Diamagnetism and the Landau bound combined

(a) A particle in the plane has H = Π² + V, where Π = p − A and ħ = 2m = 1. The field curl A is B = 4r² + 6, and V = 2r⁴ + 3r². Enclose its lowest energy E₀ over all angular momenta.
(b) As in (a), with V = 3r⁴ + 3r².
(c) As in (a), with V = 4r⁴ + 3r².

Bounds are rounded outwards (lower ones down, upper ones up). Gaps and percentages come from the rounded numbers as printed.

(a) As [Π₁, Π₂] = iB, Π² − B is a square. By the diamagnetic inequality also Π² ≥ div W − W² for any radial field W, with div W = W′ + W/r. Mixing them in shares θ and 1 − θ gives H ≥ U = V + θB + (1 − θ)(div W − W²).

θ = 1 has U = 2r⁴ + 7r² + 6, and so E₀ ≥ 6.

θ = 0 with W = 2r has
  U = 2r⁴ + 3r² + (4 − 4r²) = 2r⁴ − r² + 4
  U − 31/8 = 2r⁴ − r² + 1/8 = 2(r² − 1/4)² ≥ 0
so E₀ ≥ 31/8 = 3.875.

θ = 9/10 with W = 9r − r² has
  U = 2r⁴ + 3r² + (9/10)(4r² + 6) + (1/10)(−r⁴ + 18r³ − 81r² − 3r + 18) = 19r⁴/10 + 9r³/5 − 3r²/2 − 3r/10 + 36/5
  U − 1113/160 = 19r⁴/10 + 9r³/5 − 3r²/2 − 3r/10 + 39/160 = (r − 1/2)²(19r²/10 + 37r/10 + 29/40) + (r − 1/4)² ≥ 0
so E₀ ≥ 1113/160 > 6.956.

Upper bound. Take A azimuthal, of size r³ + 3r. Radial states see the potential r⁶ + 8r⁴ + 12r². The state ψ = e^(−ar²/2) has ⟨rⁿ⁺²⟩/⟨rⁿ⟩ = (n + 2)/(2a), and kinetic energy a. So ⟨H⟩ = a + 6/a³ + 16/a² + 12/a, which has a minimum near a = 4.48, and a = 9/2 gives E₀ ≤ 9/2 + 16/243 + 64/81 + 8/3 = 3899/486 < 8.023.

So 6.956 ≤ E₀ ≤ 8.023, a gap of 15% of ⟨Π²⟩ (7.13). Numerically (uncertified) E₀ ≈ 8.0000. On the same scale the lower bounds 6.000, 3.875 and 6.956 miss it by 28%, 58% and 15%, and the upper by 0.32%.

(b) θ = 1 has U = 3r⁴ + 7r² + 6, and so E₀ ≥ 6.

θ = 0 with W = 5r/2 has
  U = 3r⁴ + 3r² + (5 − 25r²/4) = 3r⁴ − 13r²/4 + 5
  U − 4 = 3r⁴ − 13r²/4 + 1 = 3(r² − 13/24)² + 23/192 ≥ 0
so E₀ ≥ 4.

θ = 3/4 with W = 11r/2 has
  U = 3r⁴ + 3r² + (3/4)(4r² + 6) + (1/4)(11 − 121r²/4) = 3r⁴ − 25r²/16 + 29/4
  U − 7 = 3r⁴ − 25r²/16 + 1/4 = 3(r² − 25/96)² + 143/3072 ≥ 0
so E₀ ≥ 7.

Upper bound. Take A azimuthal, of size r³ + 3r. Radial states see the potential r⁶ + 9r⁴ + 12r². The state ψ = e^(−ar²/2) has ⟨rⁿ⁺²⟩/⟨rⁿ⟩ = (n + 2)/(2a), and kinetic energy a. So ⟨H⟩ = a + 6/a³ + 18/a² + 12/a, which has a minimum near a = 4.56, and a = 9/2 gives E₀ ≤ 9/2 + 16/243 + 8/9 + 8/3 = 3947/486 < 8.122.

So 7.000 ≤ E₀ ≤ 8.122, a gap of 16% of ⟨Π²⟩ (7.15). Numerically (uncertified) E₀ ≈ 8.0958. On the same scale the lower bounds 6.000, 4.000 and 7.000 miss it by 29%, 57% and 15%, and the upper by 0.37%.

(c) θ = 1 has U = 4r⁴ + 7r² + 6, and so E₀ ≥ 6.

θ = 0 with W = r²/2 + 5r/2 has
  U = 4r⁴ + 3r² + (−r⁴/4 − 5r³/2 − 25r²/4 + 3r/2 + 5) = 15r⁴/4 − 5r³/2 − 13r²/4 + 3r/2 + 5
  U − 21/5 = 15r⁴/4 − 5r³/2 − 13r²/4 + 3r/2 + 4/5 = r(r − 5/6)²(15r/4 + 15/4) + (19/48)(r − 53/38)² + 547/18240 ≥ 0
so E₀ ≥ 21/5 = 4.2.

θ = 3/4 with W = r²/2 + 11r/2 has
  U = 4r⁴ + 3r² + (3/4)(4r² + 6) + (1/4)(−r⁴/4 − 11r³/2 − 121r²/4 + 3r/2 + 11) = 63r⁴/16 − 11r³/8 − 25r²/16 + 3r/8 + 29/4
  U − 85/12 = 63r⁴/16 − 11r³/8 − 25r²/16 + 3r/8 + 1/6 = r(r − 3/5)²(63r/16 + 67/20) + (26/25)(r − 2/5)² + r/1000 + 1/3750 ≥ 0
so E₀ ≥ 85/12 > 7.08.

Upper bound. Take A azimuthal, of size r³ + 3r. Radial states see the potential r⁶ + 10r⁴ + 12r². The state ψ = e^(−ar²/2) has ⟨rⁿ⁺²⟩/⟨rⁿ⟩ = (n + 2)/(2a), and kinetic energy a. So ⟨H⟩ = a + 6/a³ + 20/a² + 12/a, which has a minimum near a = 4.63, and a = 5 gives E₀ ≤ 5 + 6/125 + 4/5 + 12/5 = 1031/125 < 8.25.

So 7.08 ≤ E₀ ≤ 8.25, a gap of 16% of ⟨Π²⟩ (7.17). Numerically (uncertified) E₀ ≈ 8.188. On the same scale the lower bounds 6.00, 4.20 and 7.08 miss it by 31%, 56% and 15%, and the upper by 0.86%.